Certified bond orders and spin correlations of a triangular prism in the Hubbard model

The six sites have one orbital each, and the nine bonds are 1–2–3, 4–5–6, 1–3, 1–4, 2–5, 3–6 and 4–6. The Hamiltonian is H = −t Σ hᵢⱼ + U Σ nᵢ↑nᵢ↓, where hᵢⱼ = Σσ (c†ᵢσ cⱼσ + h.c.) hops along a bond. Here t = −1 and U = 2, so energies are in units of |t|.

Consider the lowest state of this finite lattice model with seven electrons and total spin S = Sᶻ = 1/2, or the equal mixture if there are several. We bound its expectation values of seven local operators X, such as h₁₄, n₁↑n₁↓ and S₁·S₂. A bond's order is ⟨hᵢⱼ⟩/2.

Bounds are rounded outwards (lower ones down, upper ones up). Ratios and percentages come from the printed numbers.

The one-electron levels are −2 (twice), 0 (twice), 1 and 3, so seven free electrons leave an open shell, with three in the two orbitals at 0. A Lanczos vector of spin 1/2 over 300 determinants shows that the lowest doublet has ⟨H⟩ ≤ −4.3722, against −4.0493 for the best determinant found, a correlation energy of 0.3229. So that doublet's ⟨X⟩ lies between the least and greatest values over all moments that obey its ceiling on ⟨H⟩, make ⟨A†B⟩ a positive semidefinite matrix, and have ⟨A†Z⟩ = 0 for Z = Σnᵢ − 7 and the total Sᶻ − 1/2 and S⁺. They are also invariant under the 12 permutations of the sites that preserve H. A and B run over 1, cᵢσ, nᵢ, nᵢ↑nᵢ↓, cᵢ↑cᵢ↓ and the spins Sᵢ and the families below, together with adjoints, spin-rotated images and i ↔ j.

level | added | moments | ⟨H⟩ ≥ | room under the ceiling | room/correlation energy | seconds for all X
1 | nᵢ↓cᵢ↑ on the 6 sites | 45 | −4.8864 | 0.5142 | 159% | 0.8
2 | Sᶻᵢcⱼ↑ + S⁻ᵢcⱼ↓ on the 9 bonds; Sᶻᵢcₖ↑ + S⁻ᵢcₖ↓ on the 6 pairs i, k two bonds apart | 155 | −4.5132 | 0.1410 | 44% | 3.1
3 | nᵢcⱼ↑ on the 9 bonds; c†ᵢσ cⱼσ′ and cᵢσ cⱼσ′ on the 9 bonds; c†ⱼ↓cᵢ↑cᵢ↓ on the 9 bonds | 387 | −4.4460 | 0.0738 | 23% | 16
4 | stationarity conditions, ⟨[H, A†B]⟩ = 0, true of any eigenstate, for A and B of the form cᵢ↑ or nᵢ↓cᵢ↑ | 387 | −4.4425 | 0.0703 | 22% | 9.0

Each end of each interval on ⟨X⟩ has its own verified certificate.

X | level 1 | level 2 | level 3 | level 4 | symmetry-averaged trial state
h₁₂ | [−1.16, −0.62] | [−1.15, −0.89] | [−1.129, −0.931] | [−1.114, −0.957] | −1.094
h₁₄ | [−1.04, −0.25] | [−0.63, −0.30] | [−0.580, −0.334] | [−0.554, −0.337] | −0.360
h₁₄ − h₁₂ | [−0.41, 0.86] | [0.27, 0.82] | [0.356, 0.785] | [0.405, 0.773] | 0.734
n₁↑n₁↓ | [0.188, 0.301] | [0.226, 0.296] | [0.2360, 0.2891] | [0.2501, 0.2798] | 0.2726
S₁·S₂ | [−0.25, 0.51] | [−0.207, −0.135] | [−0.193, −0.148] | [−0.182, −0.151] | −0.169
S₁·S₄ | [−0.50, 0.51] | [−0.14, 0.08] | [−0.104, 0.047] | [−0.102, 0.041] | −0.006
S₁·S₅ | [−0.50, 0.26] | [−0.053, 0.048] | [−0.035, 0.033] | [−0.031, 0.032] | 0.001

Level 2 proves that ⟨h₁₄⟩ > ⟨h₁₂⟩. Subtracting level 4's intervals of h₁₄ and h₁₂ would give [0.403, 0.777], about the same as bounding the difference itself. Stationarity narrows the intervals by 5% for S₁·S₄ up to 44% for n₁↑n₁↓.

A worse trial state raises the ceiling. At level 3 the interval for h₁₂ then grows like this:

ceiling raised by | room | interval | width/√room
0 | 0.0738 | [−1.129, −0.931] | 0.73
0.07 | 0.1438 | [−1.148, −0.874] | 0.72
0.2 | 0.2738 | [−1.163, −0.791] | 0.71
1 | 1.0738 | [−1.167, −0.431] | 0.71

From the first row to the third, the width goes as the room to the power 0.48, near the ½ expected if the least energy at fixed ⟨X⟩ is quadratic in ⟨X⟩.